Is there a bond in the 12nφ state of CH⁶⁺?

An electron in ℝ³ has H = −½Δ − 6/r_A − 1/r_B in atomic units, with A and B fixed R apart. In ξ = (r_A+r_B)/R and η = (r_B−r_A)/R, the level that becomes 12n in the united atom, 12nφ, has axial angular momentum m = 3, one node in ξ and 7 nodes in η. With its energy E(R), does W = E + 6/R have a well, or dip under its limit at infinite R?

Bounds are rounded outwards (lower ones down, upper ones up), with distances after "good to" rounded up. The percentage and the limit on t come from the printed numbers, and are rounded down.

The levels 5fφ, 6gφ, … differ only in η nodes and never cross. At large R the first 7 go to A's n = 5 to 11, so 12nφ ends at −1/8 on A, with n = 12 and parabolic numbers n₁ = 1, n₂ = 7. There W ≈ −1/8 + 5/R − 18/R² − 146/R³ (uncertified), which repels at long range through the charges 1 and 5 of the fragments.

With E = −2p²/R², 2r_Ar_B(H−E) is the sum of X = −∂(ξ²−1)∂ + 9/(ξ²−1) + p²(ξ²−1) − 7Rξ on ξ > 1 and Y = −∂(1−η²)∂ + 9/(1−η²) + p²(1−η²) − 5Rη on |η| < 1. X's second eigenvalue α and Y's eighth β grow with p and cancel at the level, so 12nφ lies above a trial energy exactly when α + β > 0 there. On Laguerre and Legendre series, X and Y are diagonal plus a sum of squares. Dropping the squares beyond a cut gives exact floors under α and β, and zeroing the coefficients beyond it gives ceilings. At R = 37, cuts at N Laguerre and L Legendre terms give:
N | L | W ≥ | W ≤ | above −1/8?
3 | 9 | −0.218 | 0.052 | undecided
3 | 11 | −0.148 | 0.029 | undecided
3 | 13 | −0.087 | 0.016 | yes
4 | 15 | −0.031 | 0.003 | yes
4 | 17 | −0.012 | −0.001 | yes
5 | 19 | −0.004 | −0.002 | yes

By the virial theorem the product RE falls as R grows, with slope −⟨−½Δ⟩. So a floor under E at R keeps W ≥ −1/8 inwards as far as (RE + 6)/(−1/8). From R = 150:
E(150) ≥ −0.133, so RW ≥ 150×(−0.133) + 6 = −13.95, good to 112.
E(112) ≥ −0.136, so RW ≥ 112×(−0.136) + 6 = −9.232, good to 74.
E(74) ≥ −0.143, so RW ≥ 74×(−0.143) + 6 = −4.582, good to 37.
E(37) ≥ −0.165, so RW ≥ 37×(−0.165) + 6 = −0.105, good to 1.
E(1) ≥ −0.171, so RW ≥ 1×(−0.171) + 6 = 5.829, which isn't negative.
These 5 steps (0.1 s) prove W ≥ −1/8 for all R ≤ 150. They exclude neither a well above −1/8 nor one beyond 150. The 5/R alone would allow steps of 5/(1/8) ≈ 40; the first is 38, and the shortest but the last 36.

At R = 37, E ≤ −0.1649 lies at least 0.0399 under −1/8, which is at least 24.6% of the repulsion 6/37. Multiplying both charges by t and dividing R by t multiplies E by t² and the repulsion by t³, so 12nφ would dip under its limit for t < 0.246.